Contact forces on a line: energy bounds for ABCD with masses 1 : 1 : 1 : 6

Particles on a continuous line, at zero total momentum, have H = Σpᵢ²/2mᵢ − Σgᵢⱼ δ(xᵢ − xⱼ), with ħ = 1, masses m_A = 1, m_B = 1, m_C = 1 and m_D = 6, and couplings g_AB = 3, g_AC = 4, g_AD = 4, g_BC = 0, g_BD = 1 and g_CD = 2. Bound the bottom E of the spectrum of ABCD, and test its stability.

Bounds given as decimals are rounded outwards (lower ones down, upper ones up), and decimal values of ε down. Percentages come from the printed numbers.

Pairs. If the kinetic energy is shared out as Σaᵢⱼpᵢⱼ², with pᵢⱼ conjugate to xᵢ − xⱼ, each attractive pair contributes at least −g²/4a. With μ the reduced mass, the naive a = 1/(6μ) drops the pairs' overall motion, and Hall and Post's a = (mᵢ + mⱼ)/(2μΣm) does not. Their optimized version also mixes spectators' momenta into each pᵢⱼ (particles are numbered alphabetically). Percentages are gaps to the best upper bound, relative to its size.
The attractive pairs AB, AC, AD, BD and CD get a = (1/3, 1/3, 7/36, 7/36, 7/36) and E ≥ −27/4 − 12 − 144/7 − 9/7 − 36/7 = −183/4 (115%), or a = (2/9, 2/9, 49/108, 49/108, 49/108) and E ≥ −81/8 − 18 − 432/49 − 27/49 − 108/49 = −2223/56 (86%). With p₁₂ = (p₁ − p₂)/2 + (16/53)p₃ + (57/212)p₄, p₁₃ = (p₁ − p₃)/2 + (23/130)p₂ + (9/65)p₄, p₁₄ = (p₁ − p₄)/2 − (13/72)p₂ − (11/72)p₃, p₂₄ = (p₂ − p₄)/2 − (35/93)p₁ − (25/62)p₃ and p₃₄ = (p₃ − p₄)/2 − (29/108)p₁ − (1/3)p₂, the shares can be a = (0.5821, 0.6229, 0.4534, 0.1842, 0.2723), rounded down, and E ≥ −24.14 (13%).

Orderings. Cut space into the orderings of the particles, and split each contact's g into shares y and y′ for the two orderings that meet there. In one ordering, give the particles numbers u that step up by y from left to right. Completing the squares |∂ᵢΨ + 2mᵢuᵢΨ|², with Σmu shifted to 0, absorbs those shares and leaves the energy ε = −2[Σmu² − (Σmu)²/Σm], so E ≥ min ε. One choice is y = g/2. Another is Barta's, 2mᵢuᵢ = −∂ᵢ ln ψ for ψ = exp(−Σκᵢⱼ|xᵢ − xⱼ|) with κ = μg, and then ε is ψ's local energy. Mirror images are counted together.
Here κ = 3/2 (AB), 2 (AC), 24/7 (AD), 0 (BC), 6/7 (BD) and 12/7 (CD).
ordering | ε for y = g/2 | 2mu from ψ | its ε
ABCD | −12 | −97/14, 9/14, 2/7, 6 | −109/4
ABDC | −10 | −97/14, 9/14, 18/7, 26/7 | −31.66
ACBD | −97/9 | −97/14, 2/7, 9/14, 6 | −109/4
ACDB | −160/9 | −97/14, 2/7, 30/7, 33/14 | −28.36
ADBC | −79/9 | −97/14, 6/7, 33/14, 26/7 | −33.74
ADCB | −12 | −97/14, 6/7, 26/7, 33/14 | −33.74
BACD | −400/9 | −33/14, −55/14, 2/7, 6 | −379/28
BADC | −30 | −33/14, −55/14, 18/7, 26/7 | −17.95
BCAD | −448/9 | −33/14, −26/7, 1/14, 6 | −355/28
BDAC | −304/9 | −33/14, −30/7, 41/14, 26/7 | −15.50
CABD | −280/9 | −26/7, −41/14, 9/14, 6 | −403/28
CBAD | −39 | −26/7, −33/14, 1/14, 6 | −355/28
Halving is limited by BCAD, where u = (0, 0, 2, 4) and E ≥ −2[100 − 26²/9] = −448/9 (134%). Barta's choice is limited by ADBC, and gives E ≥ −33.74 (58%).

Best shares. Maximizing min ε, with y + y′ ≥ g at each contact, is a convex problem, whose solution is rounded here. The last column compares its multipliers with the orderings' probabilities in the best one-term trial state, each rounded so that they add up to 1.
ordering | y | ε | probability
ABCD | 3.21, −0.3, 0.64 | −21.70 | 0.044 / 0.039
ABDC | 3.11, −0.06, 1.36 | −21.73 | 0.086 / 0.067
ACBD | 3.01, 0.3, 0.24 | −21.74 | 0.040 / 0.038
ACDB | 2.94, 0.4, 0.76 | −21.82 | 0.107 / 0.093
ADBC | 2.7, 1.06, 0.51 | −21.76 | 0.085 / 0.071
ADCB | 2.66, 1.6, −0.51 | −21.65 | 0.123 / 0.101
BACD | −0.21, 2.4, 0.38 | −21.66 | 0.069 / 0.086
BADC | −0.11, 2.18, 1.62 | −21.79 | 0.138 / 0.148
BCAD | −0.65, 1.6, 1.34 | −21.78 | 0.075 / 0.091
BDAC | 0.91, 1.82, 1.06 | −21.68 | 0.131 / 0.144
CABD | 0.99, 2.01, 0.09 | −21.74 | 0.049 / 0.058
CBAD | 0.65, 0.99, 1.3 | −21.68 | 0.053 / 0.064
So E ≥ −21.82, and with six decimals in y, E ≥ −21.73 (2.0%, 0.09 s).

Upper bounds. The state exp(−Σ c × gap between neighbours) is continuous if each rate c depends only on the two groups that the gap separates, and an ordering then has weight Π1/c, as does its mirror image.
Barta's ψ has c = 97/14 (A|BCD), 33/14 (B|ACD), 26/7 (C|ABD), 6 (D|ABC), 44/7 (AB|CD), 93/14 (AC|BD) and 85/14 (AD|BC), and the weighted mean of its unrounded ε gives E ≤ −20.57. Rates (6.2, 2.8, 4, 6.9, 6.7, 6.9, 6.3) give −21.06, and a sum of six such terms gives −21.30 (5.0 s).

Result. The same method bounds the fragments, whose energies are the break-up thresholds. For the whole cluster, −21.73 ≤ E ≤ −21.30. The thresholds obey E(ACD) ≥ −16.60, E(ABD) ≥ −11.70, E(BC) + E(AD) ≥ −6.86 and E(ABC) ≥ −6.67, and the rest are no lower than the last, so ABCD is stable by at least 4.7.